The minimal polynomial of six Pauli strings on two qubits

Each site has a spin ½ with Pauli matrices X, Y, Z, and a string is a product of these. Without writing a matrix, find the lowest eigenvalue E₀ of
  (a) H = X₁ − X₂ + Y₁X₂ + X₁Z₂ − X₁Y₂ − Z₁Y₂
  (b) H = −X₁ − 2X₂ + Y₁X₂ − 2X₁Z₂ + X₁Y₂ + 2Z₁Y₂
  (c) H = X₁ − X₂ − Y₁X₂ + X₁Z₂ − X₁Y₂ − Z₁Y₂

Bounds are rounded outwards (lower ones down, upper ones up). Percentages come from the rounded numbers as printed, and are rounded up.

(a) In H², only commuting pairs leave cross terms:
  2(X₁)(−X₂) = −2X₁X₂
  2(X₁)(X₁Z₂) = 2Z₂
  2(X₁)(−X₁Y₂) = −2Y₂
  2(−X₂)(Y₁X₂) = −2Y₁
  2(Y₁X₂)(X₁Z₂) = −2Z₁Y₂
  2(Y₁X₂)(−X₁Y₂) = −2Z₁Z₂
  2(Y₁X₂)(−Z₁Y₂) = 2X₁Z₂
  2(X₁Z₂)(−Z₁Y₂) = 2Y₁X₂
Multiplying on,
  H² = 6 − 2X₁X₂ + 2Z₂ − 2Y₂ − 2Y₁ + 2X₁Z₂ − 2Z₁Z₂ − 2Z₁Y₂ + 2Y₁X₂
  H³ = 6 + 12X₁ − 10X₂ + 14Y₁X₂ + 12X₁Z₂ − 10X₁Y₂ − 10Z₁Y₂ + 2Z₁ + 2Z₂ + 2Y₁Z₂ − 2Z₁Z₂ − 2Y₁
  H⁴ = 68 − 24X₁X₂ + 24Z₂ − 24Y₂ − 24Y₁ − 8X₁Y₂ + 32X₁Z₂ − 24Z₁Z₂ − 32Z₁Y₂ − 8X₂ + 32Y₁X₂ + 8X₁

Try H⁴ = a + bH + cH² + dH³. Four of the coefficients require
  X₁X₂: −2c = −24
  Z₁: 2d = 0
  X₁: b + 12d = 8
  constant: a + 6c + 6d = 68
The only solution is a = −4, b = 8, c = 12, d = 0, and it fits every string. No lower degree works, so the eigenvalues are exactly the roots of x⁴ − 12x² − 8x + 4. At x = −2.98 − u, it is u⁴ + 11.92u³ + 41.2824u² + 42.33…u + 0.136…, which has no zero for u ≥ 0, and at x = −2.97 it has the other sign, about −0.28. So the lowest root lies between −2.98 and −2.97.

For comparison, take the state (unnormalized, with Z = 1 on ↑):
  (4 − 2i)|↑↑⟩ + (2 − 4i)|↑↓⟩ − 7|↓↑⟩ + (−2 + 2i)|↓↓⟩ on sites 1 and 2, with ⟨X₁⟩ = −80/97, ⟨X₂⟩ = 60/97, ⟨X₁Y₂⟩ = 64/97, ⟨X₁Z₂⟩ = −32/97, ⟨Y₁X₂⟩ = −48/97, ⟨Z₁Y₂⟩ = 4/97
This gives ⟨H⟩ = −80/97 − 60/97 − 48/97 − 32/97 − 64/97 − 4/97 = −288/97 ≤ −2.9690. So −2.98 ≤ E₀ ≤ −2.97, and that state misses at most 0.37% of E₀.

(b) The cross terms are
  2(−X₁)(−2X₂) = 4X₁X₂
  2(−X₁)(−2X₁Z₂) = 4Z₂
  2(−X₁)(X₁Y₂) = −2Y₂
  2(−2X₂)(Y₁X₂) = −4Y₁
  2(Y₁X₂)(−2X₁Z₂) = 4Z₁Y₂
  2(Y₁X₂)(X₁Y₂) = 2Z₁Z₂
  2(Y₁X₂)(2Z₁Y₂) = −4X₁Z₂
  2(−2X₁Z₂)(2Z₁Y₂) = 8Y₁X₂
Multiplying on,
  H² = 15 + 4X₁X₂ + 4Z₂ − 2Y₂ − 4Y₁ − 4X₁Z₂ + 2Z₁Z₂ + 4Z₁Y₂ + 8Y₁X₂
  H³ = 24 − 33X₁ − 38X₂ + 41Y₁X₂ − 54X₁Z₂ + 19X₁Y₂ + 50Z₁Y₂ − 4Z₁ + 4Z₂ + 8Y₁Z₂ + 8Z₁Z₂ − 16Y₁
  H⁴ = 377 + 120X₁X₂ + 120Z₂ − 60Y₂ − 120Y₁ + 32X₁Y₂ − 184X₁Z₂ + 60Z₁Z₂ + 184Z₁Y₂ − 64X₂ + 272Y₁X₂ − 32X₁

Try H⁴ = a + bH + cH² + dH³. Four of the coefficients require
  X₁X₂: 4c = 120
  Z₁: −4d = 0
  X₁: −b − 33d = −32
  constant: a + 15c + 24d = 377
The only solution is a = −73, b = 32, c = 30, d = 0, which fits every string and gives x⁴ − 30x² − 32x + 73. At x = −4.33 − u, it is u⁴ + 17.32u³ + 82.4934u² + 96.93…u + 0.614…, and at x = −4.32 it is about −0.35. So the lowest root lies between −4.33 and −4.32.

For comparison, take the state:
  6|↑↑⟩ + (2 − 3i)|↑↓⟩ + (5 − i)|↓↑⟩ + 2|↓↓⟩ on sites 1 and 2, with ⟨X₁⟩ = 68/79, ⟨X₂⟩ = 44/79, ⟨X₁Y₂⟩ = −26/79, ⟨X₁Z₂⟩ = 52/79, ⟨Y₁X₂⟩ = 26/79, ⟨Z₁Y₂⟩ = −40/79
This gives ⟨H⟩ = −68/79 − 2·(44/79) + 26/79 − 2·(52/79) − 26/79 + 2·(−40/79) = −340/79 ≤ −4.3037. So −4.33 ≤ E₀ ≤ −4.32, and that state misses at most 0.61% of E₀.

(c) The cross terms are
  2(X₁)(−X₂) = −2X₁X₂
  2(X₁)(X₁Z₂) = 2Z₂
  2(X₁)(−X₁Y₂) = −2Y₂
  2(−X₂)(−Y₁X₂) = 2Y₁
  2(−Y₁X₂)(X₁Z₂) = 2Z₁Y₂
  2(−Y₁X₂)(−X₁Y₂) = 2Z₁Z₂
  2(−Y₁X₂)(−Z₁Y₂) = −2X₁Z₂
  2(X₁Z₂)(−Z₁Y₂) = 2Y₁X₂
Multiplying on,
  H² = 6 − 2X₁X₂ + 2Z₂ − 2Y₂ + 2Y₁ − 2X₁Z₂ + 2Z₁Z₂ + 2Z₁Y₂ + 2Y₁X₂
  H³ = −6 + 12X₁ − 10X₂ − 14Y₁X₂ + 12X₁Z₂ − 10X₁Y₂ − 10Z₁Y₂ + 2Z₁ − 2Z₂ + 2Y₁Z₂ − 2Z₁Z₂ − 2Y₁
  H⁴ = 68 − 24X₁X₂ + 24Z₂ − 24Y₂ + 24Y₁ + 8X₁Y₂ − 32X₁Z₂ + 24Z₁Z₂ + 32Z₁Y₂ + 8X₂ + 32Y₁X₂ − 8X₁

Try H⁴ = a + bH + cH² + dH³. Four of the coefficients require
  X₁X₂: −2c = −24
  Z₁: 2d = 0
  X₁: b + 12d = −8
  constant: a + 6c − 6d = 68
The only solution is a = −4, b = −8, c = 12, d = 0, which fits every string and gives x⁴ − 12x² + 8x + 4. At x = −3.73 − u, it is u⁴ + 14.92u³ + 71.4774u² + 110.06…u + 0.773…, and at x = −3.72 it is about −0.32. So the lowest root lies between −3.73 and −3.72.

For comparison, take the state:
  6|↑↑⟩ + (2 + 2i)|↑↓⟩ + (−5 + i)|↓↑⟩ + (−1 + 5i)|↓↓⟩ on sites 1 and 2, with ⟨X₁⟩ = −11/24, ⟨X₂⟩ = 11/24, ⟨X₁Y₂⟩ = 3/8, ⟨X₁Z₂⟩ = −19/24, ⟨Y₁X₂⟩ = 7/8, ⟨Z₁Y₂⟩ = 3/4
This gives ⟨H⟩ = −11/24 − 11/24 − 7/8 − 19/24 − 3/8 − 3/4 = −89/24 ≤ −3.7083. So −3.73 ≤ E₀ ≤ −3.72, and that state misses at most 0.59% of E₀.